Bounds on the addition energy of a 12-site piece of the triangular lattice in the Hubbard model

The sites, with one orbital each, lie on a triangular grid:

 1
   2   3   4       5
 6   7       8   9  10
      11  12

The 15 nearest-neighbour bonds are 1–2–3–4, 6–7, 8–9–10, 11–12, 2–6, 2–7, 3–7, 4–8, 5–9, 5–10, 7–11 and 8–12. The Hamiltonian is H = −t Σ hᵢⱼ + U Σ nᵢ↑nᵢ↓, where hᵢⱼ = Σσ (c†ᵢσ cⱼσ + h.c.) hops along a bond. Here t = 1 and U = 8, so energies are in units of t.

E(N) is the lowest energy of this finite lattice model with N electrons and any spin. We bound Δ = E(12) + E(10) − 2E(11).

Bounds are rounded outwards (lower ones down, upper ones up). Differences and percentages come from the printed numbers.

The one-electron levels are −2.8962, −2.2784, −1.4887, −1.0423, −0.4415, −0.0542, 0.7731, 0.8409, 1, 1.6092, 1.7512 and 2.2270, so 11 free electrons leave an open shell, with one in the orbital at −0.0542. Site by site, the frontier orbital is (0.41, 0.02, 0.32, 0.05, 0.15, −0.67, −0.06, −0.32, −0.15, 0.15, 0.32, 0.08) at −0.0542.

energy | N = 10 | N = 11 | N = 12 | second difference
free electrons | −16.2942 | −16.3484 | −16.4026 | 0.0000
least interaction energy | 0 | 0 | 0 | 0
best determinant found (upper bounds) | −6.221 | −4.791 | −3.195 | 0.166
Lanczos vector (upper bounds) | −8.377 | −6.398 | −4.217 | 0.202

The Lanczos vectors have spins 1, 1/2 and 0. To prove Δ > 0, lower bounds on E(10) and E(12) must add up to more than 2×(−6.398) = −12.796. For each N we minimize ⟨H⟩ over moments for which ⟨A†B⟩ is a positive semidefinite matrix and ⟨A†(Σnᵢ − N)⟩ = 0, averaging over the symmetry (5↔10), and verify the dual solution in interval arithmetic. For N = 11 every multiplet has a member with total Sᶻ = ½, so that is fixed too. Rung 0 draws A and B from 1, cᵢσ, nᵢ, nᵢ↑nᵢ↓, cᵢ↑cᵢ↓ and the spins Sᵢ, and each later rung adds a family, all together with adjoints, spin-rotated images and i ↔ j.

rung | added | most moments | seconds | E(10) ≥ | E(11) ≥ | E(12) ≥ | Δ ≥ | Δ ≤
0 | – | 758 | 0.9 | −16.288 | −16.277 | −15.694 | −19.186 | 19.960
1 | nᵢ↓cᵢ↑ on the 12 sites | 1092 | 1.4 | −10.123 | −8.375 | −6.081 | −3.408 | 4.156
2 | Sᶻᵢcⱼ↑ + S⁻ᵢcⱼ↓ on the 15 bonds | 2757 | 13 | −9.109 | −7.299 | −4.846 | −1.159 | 2.004
3 | Sᵢ×Sⱼ on the 15 bonds | 3028 | 15 | −9.092 | −7.263 | −4.692 | −0.988 | 1.932

No rung decides the sign of Δ, which the trial states put at 0.202. The last brackets on the three energies are 0.715, 0.865 and 0.475 wide, which makes that on Δ 2.920 wide, or 1446% of the trial states' |Δ|.

Rung 2 gives these bounds when it is told less about the sector.

rung 2 with | E(10) ≥ | E(11) ≥ | E(12) ≥ | Δ ≥ | Δ ≤
no condition on Sᶻ | −9.109 | −7.328 | −4.846 | −1.159 | 2.062
only ⟨Σnᵢ⟩ = N | −9.109 | −7.328 | −4.846 | −1.159 | 2.062

These are some of the last rung's uncertified moments, with the symmetry-averaged trial states' in brackets.

moment | N = 10 | N = 11 | N = 12
⟨n₁⟩ | 0.933 (0.944) | 0.964 (0.968) | 1.003 (1.005)
⟨n₂⟩ | 0.767 (0.726) | 0.870 (0.834) | 1.005 (1.012)
⟨n₃⟩ | 0.861 (0.863) | 0.914 (0.917) | 0.996 (0.994)
⟨n₄⟩ | 0.901 (0.932) | 0.945 (0.965) | 1.000 (1.000)
⟨n₅⟩ | 0.751 (0.745) | 0.917 (0.923) | 0.999 (0.990)
⟨n₆⟩ | 0.888 (0.873) | 0.938 (0.909) | 0.996 (0.990)
⟨n₇⟩ | 0.766 (0.721) | 0.856 (0.801) | 0.998 (0.999)
Σ⟨nᵢ↑nᵢ↓⟩ | 0.327 (0.349) | 0.398 (0.415) | 0.525 (0.474)

Around other electron numbers, rung 2 gives:

N | E(N) ≥ | E(N) ≤ | Δ ≥ | trial Δ | Δ ≤
7 | −11.010 | −10.494 | – | – | –
8 | −10.893 | −10.325 | −0.610 | 0.518 | 1.654
9 | −10.250 | −9.638 | −0.726 | 0.574 | 1.798
10 | −9.109 | −8.377 | −0.795 | 0.718 | 2.182
11 | −7.299 | −6.398 | −1.159 | 0.202 | 2.004
12 | −4.846 | −4.217 | 2.063 | 3.976 | 5.234
13 | 0.928 | 1.940 | −1.139 | 0.370 | 2.394
14 | 7.587 | 8.467 | −1.270 | 0.543 | 2.303
15 | 14.736 | 15.537 | – | – | –